The mean radius and kinetic energy of a muon around an exponentially smeared nucleus, for l = 0

One particle moves in the 3D continuum with H = −½∇² + V, where V = −1/r + (1/r + 1/2) exp(−r). Its lowest state with angular momentum l = 0 is ψ, with energy E₀. Enclose the mean radius ⟨r⟩ and the kinetic energy ⟨T⟩, using trial functions that are exp(−κr) times a polynomial of n terms. Bounds are rounded outwards. Widths are taken from the printed bounds; other table entries, intermediate steps and diagnostics use unrounded values.

The bound τ is rounded up, except where it multiplies another number. The table's energies E and the margin after “within” are rounded up too.

The exponential terms are positive, so V ≥ −1/r, and the second l = 0 level is at least that Coulomb problem's, β = −1/8.

Take the radial trial function φ = (1 + r/2)g, with g = exp(−r/2). Averages over the density g²r² are [rᵏ exp(−μr)] = (1/2)(k + 2)!/(1 + μ)^(k + 3). Hφ = hg, with h = −1/r − 1/8 − r/16 + (1/r + 1 + r/4) exp(−r). The squared norm is 1 + 3 + 3 = 7, while [(1 + r/2)h] = −1/2 − 5/8 − 3/8 − 3/8 + 1/8 + 3/16 + 9/64 + 3/64 = −11/8 = −1.375 and [h²] = 1435/5184 ≈ 0.276813. So E ≈ −0.19643, which before rounding leaves the variance σ² ≈ 0.00096057. By Temple and Eckart, φ's angle to ψ has tan θ ≤ τ = σ/(β − E) = 0.030993/0.071429 ≈ 0.434.

A small angle alone does not bound an unbounded A. But expanding ⟨ψ|A|φ⟩ about either state shows that their means differ by at most τ(Δ + Δ_ψ), where Δ and Δ_ψ are the standard deviations of A in φ and ψ. For A = r, φ has ⟨A⟩ = 30/7 ≈ 4.286 and ⟨A²⟩ = 162/7, so Δ = 2.185. The gap limits ψ's spread: Aψ's excited part has the energy ½⟨A′²⟩, so Δ_ψ² ≤ ⟨A′²⟩/(2(β − E)) ≤ 2.646². So ⟨A⟩ ≤ 4.286 + 0.4339×(2.185 + 2.646) ≈ 6.39. From below, A ≥ 0 is enough (Weinhold): ⟨A⟩ ≥ ⟨ψ|A|φ⟩²/4.286 ≥ (4.286 − 0.4339×2.185)²/(4.286(1 + τ²)) ≈ 2.187.

Take A = T. For l = 0, the kinetic energy T obeys T/2 − 1/r ≥ −1, so T ≤ 2(H + 1). The error δ = φ − ψ cos θ has ‖δ‖² ≤ τ²/(1 + τ²) = 0.15845 and, by Temple, ⟨δ|H − E₀|δ⟩ = E − E₀ ≤ σ²/(β − E) = 0.013448. So ⟨δ|T|δ⟩ ≤ 2(0.0134 + 0.158×0.8036) < 0.282. In φ, ⟨A⟩ = 3/56 ≈ 0.05357, and since √⟨A⟩ is a norm, cos θ √⟨A⟩ in ψ is within 0.531 of 0.2315. That gives [0.000, 0.691].

Each row takes the round κ with the least τ, in a range set by a numerical estimate of ⟨r⟩, with round coefficients up to n = 2 and Ritz vectors beyond, all evaluated in exact rationals. The times leave out the search:
n | κ | ms | E | σ | τ | ⟨r⟩ in φ | in ψ | ⟨T⟩ in φ | in ψ
1 | 3/10 | 1 | −0.186445 | 0.0689 | 1.13 | 5.000 | [0.2, 11.5] | 0.04500 | [0.00, 3.49]
2 | 1/2 | 1 | −0.196428 | 0.0310 | 0.434 | 4.286 | [2.18, 6.39] | 0.05357 | [0.000, 0.691]
3 | 4/5 | 3 | −0.203493 | 0.00747 | 0.0953 | 3.363 | [3.03, 3.76] | 0.08461 | [0.027, 0.175]
4 | no smaller τ found | – | – | – | – | – | – | – | –
6 | 2/3 | 7 | −0.203551 | 0.000806 | 0.0103 | 3.400 | [3.365, 3.443] | 0.08335 | [0.0756, 0.0914]
8 | 4/5 | 8 | −0.203552 | 0.000417 | 0.00531 | 3.400 | [3.382, 3.422] | 0.08336 | [0.0793, 0.0875]
12 | 1 | 17 | −0.203552 | 7.65×10⁻⁶ | 9.74×10⁻⁵ | 3.39977 | [3.39944, 3.40018] | 0.08336 | [0.08328, 0.08344]

The last intervals are 0.022% and 0.19% of their middles wide. Finite differences (uncertified) give ⟨r⟩ = 3.400 and ⟨T⟩ = 0.08336, and the rest of the spectrum from −0.0796, so β keeps 63% of the gap. The worked φ's true tan θ is 0.24, against 0.44. For ⟨r⟩, the true Δ_ψ is 1.67, against the last row's bound of 2.53.